Four strictly correlated electrons in a row of three Gaussian dots

On a continuous line, the density ρ is a sum of normalized peaks, with weights 1 for exp(−0.5x²), 1.1 for exp(−(x − 3)²) and 1.9 for exp(−2(x − 7)²). Pairs at distance d repel with w = 1/d. V is the least mean repulsion of any plan, a joint distribution of the four positions with density ρ.

Bounds on the repulsion are rounded outwards (lower ones down, upper ones up), but the terms of a sum to the nearest. Gaps come from the printed numbers.

Let N(x) be the mean number to the left of x. For falling, convex w, Seidl's plan is optimal (Colombo, De Pascale and Di Marino): draw t uniformly from (0, 1), and put the electrons where N(x) = t, t + 1, t + 2 and t + 3. It keeps the count in every interval as steady as whole numbers allow. Here the electrons' territories meet at x = 1.74, 3.94 and 6.97.

To bound its energy, cut t into K equal slices. Since w is convex, a pair's mean repulsion in a slice is at least w at its mean distance (Jensen), and at most the chord of w there, drawn across all distances that the positions' ranges allow (w at the least, if they are unbounded). For K = 5, with the chords from unrounded positions:
t | ranges of the positions | mean positions | repulsion ≥ | ≤
0 to 0.2 | −∞ to −0.84, 1.74 to 2.38, 3.94 to 6.19, 6.97 to 7.10 | −1.40, 2.10, 5.13, 7.03 | 0.286 + 0.153 + 0.119 + 0.330 + 0.203 + 0.526 ≥ 1.61 | 2.19
0.2 to 0.4 | −0.84 to −0.25, 2.38 to 2.76, 6.19 to 6.50, 7.10 to 7.24 | −0.532, 2.578, 6.365, 7.169 | 0.322 + 0.145 + 0.130 + 0.264 + 0.218 + 1.244 ≥ 2.32 | 2.44
0.4 to 0.6 | −0.25 to 0.25, 2.76 to 3.08, 6.50 to 6.68, 7.24 to 7.40 | 0.00, 2.92, 6.60, 7.32 | 0.342 + 0.152 + 0.137 + 0.272 + 0.227 + 1.389 ≥ 2.51 | 2.61
0.6 to 0.8 | 0.25 to 0.84, 3.08 to 3.43, 6.68 to 6.83, 7.40 to 7.63 | 0.531, 3.250, 6.759, 7.506 | 0.368 + 0.161 + 0.143 + 0.285 + 0.235 + 1.339 ≥ 2.53 | 2.64
0.8 to 1 | 0.84 to 1.74, 3.43 to 3.94, 6.83 to 6.97, 7.63 to ∞ | 1.26, 3.66, 6.90, 7.87 | 0.417 + 0.177 + 0.151 + 0.309 + 0.238 + 1.031 ≥ 2.32 | 2.91

Averaging over the slices, with the last upper bound standing for V in gap/V:
K | V ≥ | V ≤ | gap/V | time
1 | 2.11 | no bound | – | 0.01 s
2 | 2.16 | 4.02 | 81% | 0.02 s
5 | 2.258 | 2.558 | 13% | 0.04 s
20 | 2.2978 | 2.3222 | 1.1% | 0.1 s
100 | 2.29968 | 2.30168 | 0.087% | 0.6 s
500 | 2.299868 | 2.300073 | 0.0089% | 3 s

The dual certificate is the Kantorovich potential u, whose slope at x is the leftward force from the other electrons when one is at x. With u(−∞) = 0, uncertified and from unrounded positions:
x | ρ | N(x) | the others | u′ | u
−2 | 0.054 | 0.023 | 1.8, 4.0, 7.0 | 0.11 | 0.55
−1 | 0.24 | 0.159 | 2.3, 6.1, 7.1 | 0.13 | 0.67
0 | 0.40 | 0.500 | 2.9, 6.6, 7.3 | 0.16 | 0.81
1 | 0.25 | 0.844 | 3.5, 6.9, 7.7 | 0.21 | 0.99
2 | 0.28 | 1.064 | −1.5, 4.3, 7.0 | 0.15 | 1.21
3 | 0.63 | 1.549 | 0.1, 6.6, 7.4 | 0.01 | 1.24
4 | 0.23 | 2.013 | −2.2, 1.8, 7.0 | −0.12 | 1.22
5 | 0.012 | 2.097 | −1.3, 2.1, 7.0 | 0.10 | 1.19
6 | 0.21 | 2.143 | −1.1, 2.2, 7.1 | 0.80 | 1.55
7 | 1.5 | 3.050 | −1.6, 1.9, 4.2 | −0.18 | 2.89
8 | 0.21 | 3.957 | 1.5, 3.8, 6.9 | −0.97 | 1.37

Moving the peaks, with their shapes fixed (K = 200):
centres | V ≥ | V ≤
0, 1.5, 3.5 | 3.50893 | 3.50979
0, 2.25, 5.25 | 2.69685 | 2.69759
0, 4.5, 10.5 | 1.90528 | 1.90610
0, 6, 14 | 1.71133 | 1.71224